Moment hierarchy for the spin-1/2 XY model on a planar tiling (3.4.3.4; 3.4.8.4; 4.8.4.8), J = (0.5, 1, 0.5)

Spins 1/2 with Pauli matrices X, Y, Z sit on an infinite planar tiling with the polygons (3.4.3.4; 3.4.8.4; 4.8.4.8) around its vertices. Its 2D cell has ten sites (A1, A2, B1 to B4, C1 to C4), and B3(0,−1) is B3 shifted by (0,−1) cells. Each cell's 20 bonds form three symmetry classes:
class 1, J₁ = 0.5: A1–B1, A1–B2, A1–B3(0,−1), A1–B4(0,−1), A2–B1, A2–B2(1,0), A2–B3, A2–B4(1,0) (making a connected net)
class 2, J₂ = 1: B1–C1, B1–C3, B2–C3, B2–C4, B3–C1, B3–C2, B4–C2, B4–C4 (making octagons)
class 3, J₃ = 0.5: C1–C2, C1–C3, C2–C4, C3–C4 (making squares)
H = Σ J (XᵢXⱼ + YᵢYⱼ) counts each bond once. Bound the ground-state energy per site, e.

Bounds and proved ranges are rounded outwards (lower ends down, upper ends up). Gaps and percentages come from the printed numbers.

Let t₁, t₂, t₃ be the means of ⟨XX + YY⟩ over each class. Then e = 0.4 t₁ + 0.8 t₂ + 0.2 t₃. Averaged over spin rotations about z, a bond has ⟨XX⟩ = ⟨YY⟩ = t/2. Squares give a first bound. Products are symmetrized, so that anticommuting strings cancel, and a string outside H is bounded by ±1.
Call A1 site 0 and B1, B2, B3(0,−1), B4(0,−1) sites 1 to 4, with T₁ = X₀X₁+X₀X₂+X₀X₃+X₀X₄+Y₀Y₁+Y₀Y₂+Y₀Y₃+Y₀Y₄. For V = 6.3 + T₁,
  0 ≤ V² = 39.69 + 12.6 T₁ + T₁².
On average T₁ = 4t₁ and T₁² ≤ 40, so 50.4 t₁ ≥ −79.69.
Call B1 site 0 and A1, A2, C1, C3 sites 1 to 4, with T₁ = X₀X₁+X₀X₂+Y₀Y₁+Y₀Y₂ and T₂ = X₀X₃+X₀X₄+Y₀Y₃+Y₀Y₄. For V = 2.3 + T₂,
  0 ≤ V² = 5.29 + 4.6 T₂ + T₂².
On average T₂ = 2t₂ and T₂² ≤ 8 + 2t₃, so 9.2 t₂ + 2t₃ ≥ −13.29.
Call C1 site 0 and B1, B3, C2, C3 sites 1 to 4, with T₁ = X₀X₁+X₀X₂+Y₀Y₁+Y₀Y₂ and T₂ = X₀X₃+X₀X₄+Y₀Y₃+Y₀Y₄. For V = 4.5 + 0.7 T₁ + T₂,
  0 ≤ V² = 20.25 + 6.3 T₁ + 9T₂ + 0.49 T₁² + 1.4 T₁T₂ + T₂².
On average T₁ = 2t₂, T₂ = 2t₃, T₁² ≤ 12, T₁T₂ ≤ 4 + 2t₂ and T₂² ≤ 12, so 15.4 t₂ + 18t₃ ≥ −43.73.
Multiplying by 0.007937, 0.08398 and 0.00178 and adding gives e ≥ −1.82644 + R, with the remainder R = −0.00003 t₁ − 0.00003 t₂ (rounded away from zero). Since t₁ ≤ 2 and t₂ ≤ 2, R ≥ −0.00012. So e ≥ −1.8266.

Any state bounds e from above. These repeat a unit along the given cell vectors, perhaps with commuting or disjoint gates on top, so that interval arithmetic can evaluate them on the infinite lattice.
optimized unit | repeated by | e ≤
ten unentangled spins | (1,0) (0,1) | −1 + 10⁻⁶
ten spins with 20 commuting gates exp(−iθSᶻSᶻ), one a bond, in local axes | (1,0) (0,1) | −1.1797
one 11-site and one 9-site cluster | (1,1) (1,−1) | −1.1840
one 10-site cluster joined by one 4-site and one 3-site gate | (1,0) (0,1) | −1.2002

The matrix ⟨P†Q⟩ over any list of operators is positive semidefinite in every state. A ground state averaged over symmetries keeps its energy, so entries can be equated under translations and 8 point operations, and many vanish or coincide by spin symmetries and time reversal. Optimizing over the remaining entries, or moments, is a semidefinite program, whose dual certificate is verified in interval arithmetic. Lists are centred on A1, B1 and C1, with 1 included, and reach is the sum of an operator's sites' distances from the centre, in bonds. For example, with A1, B1, B2, B3(0,−1) as sites 0 to 3, the matrix's real part includes
P \ Q | X₀ | X₁ | X₂ | iZ₀Y₂ | iZ₀Y₃
X₀ | 1 | (1/2)t₁ | (1/2)t₁ | (1/2)t₁ | (1/2)t₁
X₁ | (1/2)t₁ | 1 | ⟨X₁X₂⟩ | 0 | 0
X₂ | (1/2)t₁ | ⟨X₁X₂⟩ | 1 | −⟨Z₀Z₂⟩ | 0
iZ₀Y₂ | (1/2)t₁ | 0 | −⟨Z₀Z₂⟩ | 1 | ⟨Y₂Y₃⟩
iZ₀Y₃ | (1/2)t₁ | 0 | 0 | ⟨Y₂Y₃⟩ | 1

rung | operators added (how many at each centre) | moments | e ≥ | relative gap to −1.2002 | uncertified t₁, t₂, t₃ | seconds
1 | X, Y, Z to reach 1 (15+15+15); H's own bond strings to reach 1 (8+8+8) | 22 | −1.3968 | 16% | −1.10, −1.34, 0.60 | <0.1
2 | X, Y, Z to reach 2 (45+39+33); H's own bond strings to reach 4 (40+36+36) | 190 | −1.3894 | 16% | −1.17, −1.34, 0.75 | 0.1
3 | other Pauli strings on bonds to reach 2 (28+35+42) | 263 | −1.2804 | 6.7% | −1.06, −1.26, 0.78 | 0.2
4 | products of spins two steps apart to reach 3 (180+171+180) | 1252 | −1.2464 | 3.8% | −1.02, −1.24, 0.77 | 2
5 | three-spin products to reach 2 (162+162+162) | 1252 | −1.2374 | 3.1% | −1.01, −1.24, 0.78 | 3
6 | X, Y, Z to reach 3 (87+78+54); H's own bond strings to reach 6 (88+80+52); other Pauli strings on bonds to reach 4 (140+126+126); three-spin products to reach 3 (486+432+378) | 4166 | −1.2276 | 2.3% | −1.00, −1.23, 0.76 | 40
Three-spin products live on connected triples.

Starting from rung 5's −1.2374, each group of operators is either dropped or extended by one shell, and the extensions' gains were used to choose rung 6:
operators | e ≥ if dropped | next reach (how many) | moments | e ≥ if extended
X, Y, Z | −1.2376 | 3 (87+78+54) | 2036 | −1.2335
H's own bond strings | −1.2385 | 5 (80+68+52) | 1842 | −1.2356
other Pauli strings on bonds | −1.2393 | 3 (112+105+98) | 2003 | −1.2356
products of spins two steps apart | −1.2563 | not run | – | –
three-spin products | −1.2464 | 3 (486+432+378) | 1874 | −1.2328
Dropping products of spins two steps apart costs most, 0.0189 or 51% of that rung's gap. Of the extensions that were run, that of three-spin products gains most, 0.0046 or 12% of that rung's gap. Adding other Pauli strings on bonds gained 0.109 at first, but only 0.0019 of that is lost by dropping them now.

Rung 6 raises the −1.8266 worked out above to −1.2276, with a separate certificate that isn't printed. So −1.2276 ≤ e ≤ −1.2002, which is 0.2002 to 0.2276 below the unentangled state's −1. Diagonalizing 10 sites with periods (1,0) (0,1) gives an uncertified −1.2483, which the lower bound rules out for the infinite lattice. Minimizing and maximizing a mean under rung 5 and e ≤ −1.2002 bounds it too.
symmetry-averaged mean | rung 6, uncertified | best trial state | proved range
t₁ | −0.999 | −0.946 | −1.123 to −0.822
t₂ | −1.226 | −1.218 | −1.281 to −1.063
t₃ | 0.764 | 0.764 | 0.361 to 1.038
XX on A1–C3 (2 steps) | 0.489 | not run | 0.330 to 0.618
XX on A1–C1 (2 steps) | 0.455 | not run | 0.317 to 0.559
XX on A1–C2 (3 steps) | 0.428 | not run | −0.010 to 0.687
XX on A1–B3 (3 steps) | −0.416 | not run | not run
XX on A1–A1(1,0) (4 steps) | 0.519 | not run | not run

At other values of J₃, rung 5 and a state with commuting gates, its repeating unit and angles chosen afresh for each row, give these bounds, beside the rung's uncertified means:
J₃ | e ≥ | e ≤ | relative gap | t₁ | t₂ | t₃ | XX on A1–C3
−0.1 | −1.4519 | −1.3858 | 4.8% | −1.06 | −1.24 | 0.98 | 0.50
0.1 | −1.3752 | −1.3110 | 4.9% | −1.05 | −1.24 | 0.93 | 0.50
0.3 | −1.3034 | −1.2420 | 4.9% | −1.03 | −1.24 | 0.86 | 0.50
0.7 | −1.1795 | −1.1208 | 5.2% | −1.00 | −1.20 | 0.66 | 0.49
0.9 | −1.1667 | −1.0730 | 8.7% | −1.11 | −0.66 | −0.54 | 0.24
1.3 | −1.2931 | −1.1795 | 9.6% | −1.13 | −0.41 | −0.98 | 0.15